Delsarte–Yudin bounds for 46 particles on the sphere S³ with the Gaussian core exp(−4r²)

N = 46 classical particles lie on the unit sphere in ℝ⁴, and r is the chord between two. The energy E sums exp(−4r²) over all 1035 pairs, and E₀ is its minimum.

Bounds are rounded outwards (lower ones down, upper ones up). Gaps come from the printed bounds, and shares of the gap are rounded so that they add up.

With t = x·y = 1 − r²/2, a pair has f(t) = exp(8t − 8). The zonal polynomials of S³ are P₁ = t, P₂ = (4t² − 1)/3, P₃ = 2t³ − t, P₄ = (16t⁴ − 12t² + 1)/5, P₅ = (16t⁵ − 16t³ + 3t)/3, P₆ = (64t⁶ − 80t⁴ + 24t² − 1)/7, … By the addition theorem, each structure factor S_k = 1 + (1/23) Σ_pairs P_k(t) is a sum of squares. For h = Σ c_k P_k,
E = 1058 c₀ − 23 h(1) + Σ_pairs (f − h) + 23 Σ_(k≥1) c_k S_k,
so E₀ ≥ 1058 c₀ − 23 h(1) if h ≤ f and c₁, c₂, … ≥ 0.

Where should h touch f? The uniform moments are ⟨t^j⟩ = 0, 1/4, 0, 1/8, 0, 5/64, 0, 7/128, … If S₁ to S_m vanished, a particle's 45 partners would have Σ t^j = 46⟨t^j⟩ − 1 = −1, 21/2, −1, 19/4, −1, 83/32, −1, 97/64, … up to j = m. Rule m, the Gauss or Radau quadrature for these sums, puts w partners at each root t of a polynomial. As f's derivatives are nonnegative, its Hermite interpolant there is an h ≤ f. Each has c_k ≥ 0, and proves E₀ ≥ 23 Σ w f. The last column is the rule's own 1 + Σ w P_(m+1)(t), which no real configuration can make negative. All entries are calculated from the unrounded t and w.
m | polynomial | t (w) | f(t) | lower bound | S_(m+1)
1 | 45t + 1 | −0.022 (45) | 0.0002808 | 0.2 | −14
2 | (t + 1)(88t − 19) | −1 (8.81), 0.216 (36.19) | 1.125×10⁻⁷, 0.001887 | 1.5 | −15
3 | 82t² + 6t − 19 | −0.519 (21.83), 0.446 (23.17) | 5.264×10⁻⁶, 0.01191 | 6.34 | −7.2
4 | (t + 1)(114t² − 26t − 19) | −1 (3.04), −0.310 (24.22), 0.538 (17.74) | 1.125×10⁻⁷, 2.813×10⁻⁵, 0.02480 | 10.13 | −7.0
5 | 32t³ + 6t² − 14t − 1 | −0.729 (10.32), −0.070 (21.55), 0.612 (13.13) | 9.844×10⁻⁷, 0.0001915, 0.04469 | 13.59 | −3.3
6 | (t + 1)(208t³ − 18t² − 78t + 3) | −1 (1.27), −0.590 (13.1), 0.038 (19.25), 0.638 (11.38) | 1.125×10⁻⁷, 2.985×10⁻⁶, 0.0004556, 0.05546 | 14.716 | −1.7
7 | 128t⁴ + 80t³ − 66t² − 30t + 3 | −0.873 (3.7), −0.484 (12.92), 0.086 (17.57), 0.647 (10.81) | 3.112×10⁻⁷, 6.961×10⁻⁶, 0.0006661, 0.05914 | 14.971 | 2.9
At m = 8, the rule has a root outside (−1, 1). Rule 7 has S₉ = 5.4, S₁₀ = −1.5, S₁₁ = −1.4, S₁₂ = 1.8, S₁₃ = 0.60.

For an explicit h of degree 5, round the nodes to −0.7, −0.7, −0.1, −0.1, 0.6, 0.6 (doubled where h is tangent). Calculated unrounded and shown to 5 decimals (or to one digit where that would give 0), f's divided differences are
order 0: 1×10⁻⁶, 1×10⁻⁶, 0.00015, 0.00015, 0.04076, 0.04076
order 1: 0.00001, 0.00025, 0.00121, 0.05802, 0.3261
order 2: 0.0004, 0.00159, 0.08116, 0.38297
order 3: 0.00199, 0.0612, 0.43116
order 4: 0.04555, 0.28459
order 5: 0.18388
h = 1×10⁻⁶ + 0.00001(t + 0.7) + 0.0004(t + 0.7)² + 0.00199(t + 0.7)²(t + 0.1) + 0.04555(t + 0.7)²(t + 0.1)² + 0.18388(t + 0.7)²(t + 0.1)²(t − 0.6)
= −0.00002 − 0.00453t − 0.02655t² + 0.04177t³ + 0.22942t⁴ + 0.18388t⁵
= 0.02203 + 0.07382 P₁ + 0.10914 P₂ + 0.11282 P₃ + 0.07169 P₄ + 0.03448 P₅.
Here f − h = (t + 0.7)²(t + 0.1)²(t − 0.6)² f⁽⁶⁾(ξ)/720 ≥ 0, h(1) = 0.42398 and E₀ ≥ 13.5.

Rule 7 violates S₁₀ ≥ 0. Linear programs go further, with h ≤ f proved in interval arithmetic.
degree | k > 7 held at S_k ≈ 0 | nearest shells t (w) with w ≥ 0.01, uncertified | lower bound | next S_k ≤ −0.002 (k ≤ 24) | seconds
10 | 10 | −0.461 (12.37), 0.091 (17.29), 0.647 (10.76) | 14.983 | S₁₁ = −2.8 | 0.07
11 | 10, 11 | −0.283 (7.48), 0.116 (15.55), 0.649 (10.62) | 15.018 | S₁₂ = −1.3 | 0.07
12 | 10, 11, 12 | −0.168 (7.5), 0.138 (13.58), 0.65 (10.53) | 15.034 | S₁₃ = −0.37 | 0.06
13 | 10, 11, 12, 13 | −0.144 (7.66), 0.144 (13.03), 0.65 (10.51) | 15.037 | S₁₆ = −0.35 | 0.05
24 | 10, 11, 12, 13, 16, 19, 20 | −0.139 (7.62), 0.144 (12.95), 0.65 (10.51) | 15.037 | – | 0.1

The best of 1000 numerical descents has, numerically, 8 kinds of site, with t from −1 to 0.753. Its verified energy gives 15.037 ≤ E₀ ≤ 15.281. Relative to the upper bound, the gap is 99% at degree 1, 90% at 2, 59% at 3, 34% at 4, 11% at 5, 3.7% at 6, 2.0% at 7, 2.0% at 10, 1.7% at 11, 1.6% at 12, 1.6% at 13 and 1.6% at 24.

Of the remaining gap of 0.244, Σ (f − h) supplies 47.4% (all shares are uncertified, and from unrounded values). Here the trial's pairs are assigned to the relaxed optimum's nearest shell in t:
r | partners, relaxed | partners, trial | share of gap
0.837 | 10.5 | 11.04 | 42.0%
1.308 | 12.9 | 10.26 | 5.1%
1.510 | 7.62 | 11.3 | 0.3%
1.742 | 6.48 | 1.57 | under 0.1%
1.782 | 4.24 | 9.65 | under 0.1%
1.912 | 2.18 | 0.17 | under 0.1%
1.978 | 0.94 | 0 | 0%
2.000 | 0.078 | 1 | under 0.1%
The S_k supply 52.6%, with 0.6% from those that the next table leaves out. Forbidding P_k at degree 24 adds the last column to the relative gap. A 0 means zero within the solvers' tolerance.
k | c_k | relaxed S_k | trial S_k | share of gap | loss
1 | 0.0918 | 0 | 0 | 0% | 98%
2 | 0.144 | 0 | 1.0×10⁻⁵ | under 0.1% | 93%
4 | 0.122 | 0 | 0.010 | 11.7% | 51%
5 | 0.0738 | 0 | 0 | 0% | 29%
6 | 0.0324 | 0 | 0.023 | 7.0% | 7.7%
7 | 0.00834 | 0 | 0 | 0% | 1.3%
8 | 0 | 3.7 | 5.1 | 0% | 0
9 | 0 | 3.1 | 0 | 0% | 0
10 | 0.00168 | 0 | 1.6 | 25.2% | 0.20%
12 | 0.00121 | 0 | 0.71 | 8.1% | 0.11%

No slack term can exceed the gap, so a ground state has every r ≥ 0.23 (by interval bounds on the last f − h; the trial's least is 0.704) and S₁ ≤ 0.244/(23c₁) ≤ 0.12, or |Σx| ≤ 2.4.